Density-matrix bounds for HBAsH as the orbital space grows

The model geometry is planar Cs, with these bond lengths in Å: B–As 1.80; B–H1 1.19; As–H2 1.69. Angles: As–B–H1 180°, H2–As–B 47°. H(M) is the Coulomb Hamiltonian of 10 electrons in the 5 highest filled orbitals of restricted Hartree–Fock/cc-pVDZ and the first M − 5 of their MP2 natural virtual orbitals, with 15 inner orbitals (11 a′, 4 a″) kept full. This finite model is defined by its integrals in double precision, and its lower bounds say nothing about the continuum.

Orbitals (Cs labels; main atomic weights; outer means beyond the valence shells):
1 (a′): σ(B–As, As–H2); As 4s 42%, B 2s 23%, H2 1s 16%
2 (a′): σ(B–H1); H1 1s 37%, B 2p 28%, B 2s 19%
3 (a′): mixed; As 4p 26%, As 4s 25%, H2 1s 21%
4 (a′): σ(B–As); As 4p 54%, B 2p 25%
5 (a″): π(B–As); As 4p 70%, B 2p 29%
6 (a″): π*(B–As); B 2p 65%, As 4p 29%
7 (a′): in-plane π*(B–As); As 4p 60%, B 2p 27%
8 (a′): σ*(B–As); As 4p 38%, B 2s 29%, non-valence 13%
9 (a′): mixed; H2 1s 41%, B 2p 36%, non-valence 14%
10 (a′): σ*(B–H1); H1 1s 35%, B 2s 16%, non-valence 32%
11 (a″): outer As d

E(M) is its lowest singlet eigenvalue, in millihartree (mEh) from the Hartree–Fock determinant Φ, at −2259.9568 hartree. How tight are the lower bounds at M = 6, 7, 8, 9, 10 and 11, and does a bound for one space hold in the next?

Energy bounds are rounded outwards (lower ones down, upper ones up), and the tabulated MP2, CCSD and CCSD(T) energies towards E. The gaps and percentages that follow come from the printed numbers, and are rounded up where marked ≤.

⟨H⟩ is linear in the one- and two-electron density matrices (the moments), so its minimum under conditions that every state obeys is a lower bound, here certified in interval arithmetic. The minimizing moments are called the optimum. With annihilators a, occupations n = a†a and their total N, ⟨B†B⟩ ≥ 0 for any linear combination B of monomials aa (D), a†a† (Q) or a†a (G). For aaa (T1) or a†aa (T2), the three-electron terms cancel in ⟨B†B + BB†⟩ ≥ 0. The moments are spin-invariant, and obey the sum rules ⟨X(N − 10)⟩ = ⟨XS_z⟩ = 0 for X = 1 or a†a.

The MP2 occupations of orbitals 6 to 11 are 0.045, 0.039, 0.025, 0.018, 0.013, 0.010. Full CI gives the trial states Ψ, which are numerically exact.
M | determinants | totally symmetric singlet functions | distinct moments | E ≤
6 | C(6,5)² = 36 | 13 | 204 | −16.0455
7 | C(7,5)² = 441 | 106 | 365 | −40.8081
8 | C(8,5)² = 3,136 | 616 | 616 | −65.291
9 | C(9,5)² = 15,876 | 2,744 | 990 | −81.66
10 | C(10,5)² = 63,504 | 9,996 | 1,526 | −95.13
11 | C(11,5)² = 213,444 | 30,744 | 2,041 | −107.74

Lower bounds, each with its gap over the correlation energy −E(M) and its seconds (– was not run):
M | DQ | DQG | DQG+T1 | DQG+T1+T2
6 | −16.0456 (≤ 0.00063%, 0.04) | −16.0456 (≤ 0.00063%, 0.07) | −16.0456 (≤ 0.00063%, 0.1) | −16.0456 (≤ 0.00063%, 0.5)
7 | −124.9 (206%, 0.09) | −43.02 (5.4%, 0.2) | −42.308 (3.7%, 0.3) | −40.9639 (0.38%, 2.7)
8 | −357 (447%, 0.2) | −72.10 (10%, 0.3) | −69.05 (5.8%, 0.9) | −65.608 (0.49%, 9.1)
9 | −552 (576%, 1.0) | −104.5 (28%, 1.6) | −90.19 (10%, 3.7) | –
10 | −1129 (1087%, 1.9) | −130.4 (37%, 2.6) | −108.90 (14%, 5.9) | –
11 | −1174 (990%, 4.3) | −149.1 (38%, 4.3) | −125.58 (17%, 12) | –
At M = 6 there are only two holes, for which Q is exact.

At M = 7 (moments are uncertified), the DQG optimum violates T1, for example on orbitals 3 [mixed], 4 [σ(B–As)], 5 [π(B–As)], 6 [π*(B–As)] and 7 [in-plane π*(B–As)]. Take B₁ = a₄↑a₃↓a₃↑, B₂ = a₆↓a₆↑a₄↑, B₃ = a₆↓a₅↑a₄↑ and B₄ = a₇↓a₇↑a₄↑ (braces are anticommutators).
rounded mean of | Ψ | DQG
{B₁†, B₁} = n₃↑n₃↓n₄↑ + (1−n₃↑)(1−n₃↓)(1−n₄↑) = 1 − n₃↑ − n₃↓ − n₄↑ + n₃↑n₃↓ + n₃↑n₄↑ + n₃↓n₄↑ | 0.97439 | 0.97453
{B₂†, B₂} = n₄↑n₆↑n₆↓ + (1−n₄↑)(1−n₆↑)(1−n₆↓) | 0.02525 | 0.02656
{B₃†, B₃} = n₄↑n₅↑n₆↓ + (1−n₄↑)(1−n₅↑)(1−n₆↓) | 0.00877 | 0.00678
{B₄†, B₄} = n₄↑n₇↑n₇↓ + (1−n₄↑)(1−n₇↑)(1−n₇↓) | 0.00724 | 0.00610
{B₁†, B₂} = [n₄↑ + (1−n₄↑)]a†₃↑a†₃↓a₆↓a₆↑ = a†₃↑a†₃↓a₆↓a₆↑ | −0.01965 | −0.01029
{B₁†, B₃} = [n₄↑ + (1−n₄↑)]a†₃↑a†₃↓a₆↓a₅↑ = a†₃↑a†₃↓a₆↓a₅↑ | −0.00109 | −0.00124
{B₁†, B₄} = [n₄↑ + (1−n₄↑)]a†₃↑a†₃↓a₇↓a₇↑ = a†₃↑a†₃↓a₇↓a₇↑ | −0.05681 | −0.06721
{B₂†, B₃} = [n₄↑n₆↓ − (1−n₄↑)(1−n₆↓)]a†₆↑a₅↑ = −(1 − n₄↑ − n₆↓)a†₆↑a₅↑ | 0.00581 | 0.00777
{B₂†, B₄} = [n₄↑ + (1−n₄↑)]a†₆↑a†₆↓a₇↓a₇↑ = a†₆↑a†₆↓a₇↓a₇↑ | 0.00654 | 0.00456
{B₃†, B₄} = [n₄↑ + (1−n₄↑)]a†₅↑a†₆↓a₇↓a₇↑ = a†₅↑a†₆↓a₇↓a₇↑ | 0.00056 | −0.00094
For B = B₁ − 4B₂ + 7B₃ + 14B₄, the last column gives ⟨B†B + BB†⟩ = 0.97453 + 16×0.02656 + 49×0.00678 + 196×0.00610 + 8×0.01029 − 14×0.00124 − 28×0.06721 − 56×0.00777 − 112×0.00456 − 196×0.00094 = −0.01969, against 0.83034 in Ψ. Alone, this 4×4 block gains next to nothing.

At M = 7, the DQG optimum violates T2, for example on orbitals 5 [π(B–As)], 6 [π*(B–As)] and 7 [in-plane π*(B–As)]. Take B₁ = a†₆↓a₇↑a₅↑ and B₂ = a†₇↓a₆↑a₅↑.
rounded mean of | Ψ | DQG
{B₁†, B₁} = n₅↑(1−n₆↓)n₇↑ + (1−n₅↑)n₆↓(1−n₇↑) = n₆↓ − n₅↑n₆↓ + n₅↑n₇↑ − n₆↓n₇↑ | 0.0287 | 0.0300
{B₂†, B₂} = n₅↑n₆↑(1−n₇↓) + (1−n₅↑)(1−n₆↑)n₇↓ | 0.0035 | 0.0000
{B₁†, B₂} = −[n₅↑ + (1−n₅↑)]a†₇↑a†₇↓a₆↓a₆↑ = −a†₇↑a†₇↓a₆↓a₆↑ | −0.0065 | −0.0046
In the last column B₂ has a mean square of about zero, which by Cauchy–Schwarz leaves no room for such a cross term. For B = B₁ + 5B₂, ⟨B†B + BB†⟩ = 0.0300 + 25×0.0000 − 10×0.0046 = −0.0160, against 0.0512 in Ψ. Alone, this 2×2 block gains next to nothing.

At M = 8, the DQG optimum violates T1, for example on orbitals 3 [mixed], 4 [σ(B–As)], 5 [π(B–As)], 6 [π*(B–As)] and 8 [σ*(B–As)]. Take B₁ = a₈↓a₅↑a₄↑, B₂ = a₈↓a₅↑a₃↑ and B₃ = a₆↑a₅↓a₅↑.
rounded mean of | Ψ | DQG
{B₁†, B₁} = n₄↑n₅↑n₈↓ + (1−n₄↑)(1−n₅↑)(1−n₈↓) = 1 − n₄↑ − n₅↑ − n₈↓ + n₄↑n₅↑ + n₄↑n₈↓ + n₅↑n₈↓ | 0.0091 | 0.0092
{B₂†, B₂} = n₃↑n₅↑n₈↓ + (1−n₃↑)(1−n₅↑)(1−n₈↓) | 0.0089 | 0.0081
{B₃†, B₃} = n₅↑n₅↓n₆↑ + (1−n₅↑)(1−n₅↓)(1−n₆↑) | 0.0039 | 0.0009
{B₁†, B₂} = [n₅↑n₈↓ − (1−n₅↑)(1−n₈↓)]a†₄↑a₃↑ = −(1 − n₅↑ − n₈↓)a†₄↑a₃↑ | 0.0004 | 0.0003
{B₁†, B₃} = −[n₅↑ + (1−n₅↑)]a†₄↑a†₈↓a₆↑a₅↓ = −a†₄↑a†₈↓a₆↑a₅↓ | −0.0019 | −0.0035
{B₂†, B₃} = −[n₅↑ + (1−n₅↑)]a†₃↑a†₈↓a₆↑a₅↓ = −a†₃↑a†₈↓a₆↑a₅↓ | 0.0016 | 0.0032
For B = B₁ − B₂ + 2B₃, the last column gives ⟨B†B + BB†⟩ = 0.0092 + 0.0081 + 4×0.0009 − 2×0.0003 − 4×0.0035 − 4×0.0032 = −0.0065, against 0.0188 in Ψ. Alone, this 3×3 block gives E ≥ −72.08, closing 0.3% of the gap.

At M = 8, the DQG optimum violates T2, for example on orbitals 1 [σ(B–As, As–H2)], 5 [π(B–As)], 6 [π*(B–As)], 7 [in-plane π*(B–As)] and 8 [σ*(B–As)]. Take B₁ = a†₁↓a₈↑a₆↑, B₂ = a†₇↓a₇↑a₅↑ and B₃ = a†₆↓a₆↑a₅↑, with {B₁†, B₂} = 0.
rounded mean of | Ψ | DQG
{B₁†, B₁} = (1−n₁↓)n₆↑n₈↑ + n₁↓(1−n₆↑)(1−n₈↑) = n₁↓ − n₁↓n₆↑ − n₁↓n₈↑ + n₆↑n₈↑ | 0.9579 | 0.9566
{B₂†, B₂} = n₅↑n₇↑(1−n₇↓) + (1−n₅↑)(1−n₇↑)n₇↓ | 0.0131 | 0.0149
{B₃†, B₃} = n₅↑n₆↑(1−n₆↓) + (1−n₅↑)(1−n₆↑)n₆↓ | 0.0019 | 0.0020
{B₁†, B₃} = [n₆↑ + (1−n₆↑)]a†₆↓a†₈↑a₅↑a₁↓ = a†₆↓a†₈↑a₅↑a₁↓ | 0.0156 | 0.0255
{B₂†, B₃} = [n₅↑ + (1−n₅↑)]a†₆↓a†₇↑a₇↓a₆↑ = a†₆↓a†₇↑a₇↓a₆↑ | −0.0034 | −0.0058
For B = B₁ − 8B₂ − 22B₃, the last column gives ⟨B†B + BB†⟩ = 0.9566 + 64×0.0149 + 484×0.0020 − 44×0.0255 − 352×0.0058 = −0.2854, against 0.8327 in Ψ. Alone, this 3×3 block gives E ≥ −72.08, closing 0.3% of the gap.

The best bounds enclose the fall in E at each step. The last two columns name the first trial state that lies below the smaller space's lower bound.
step | at least | at most | undercuts DQG | undercuts DQ
6 → 7 | −16.0456 − (−40.8081) = 24.7625 | −16.0455 − (−40.9639) = 24.9184 | M = 7 | M = 7
7 → 8 | −40.9639 − (−65.291) = 24.3271 | −40.8081 − (−65.608) = 24.7999 | M = 8 | none here
8 → 9 | −65.608 − (−81.66) = 16.052 | −65.291 − (−90.19) = 24.899 | M = 9 | none here
9 → 10 | −90.19 − (−95.13) = 4.94 | −81.66 − (−108.90) = 27.24 | M = 11 | none here
10 → 11 | −108.90 − (−107.74) = −1.16, but 0 since the spaces are nested | −95.13 − (−125.58) = 30.45 | none here | none here
So a bound does not carry over: the best one for M = 6, 7, 8 or 9 is provably false in the next space.

Floating-point approximations, and the side of E(M) on which the bounds put them:
M | MP2 | CCSD | CCSD(T)
6 | −9.9 above | −16.0455 undecided | −16.0455 undecided
7 | −29.8 above | −40.09 above | −40.54 above
8 | −54.6 above | −64.06 above | −64.86 above
9 | −67.1 above | −79.6 above | −81.07 above
10 | −77.5 above | −92.8 above | −94.46 above
11 | −89.4 above | −105.1 above | −106.98 above
With all 31 virtual orbitals, MP2 gives −192.6.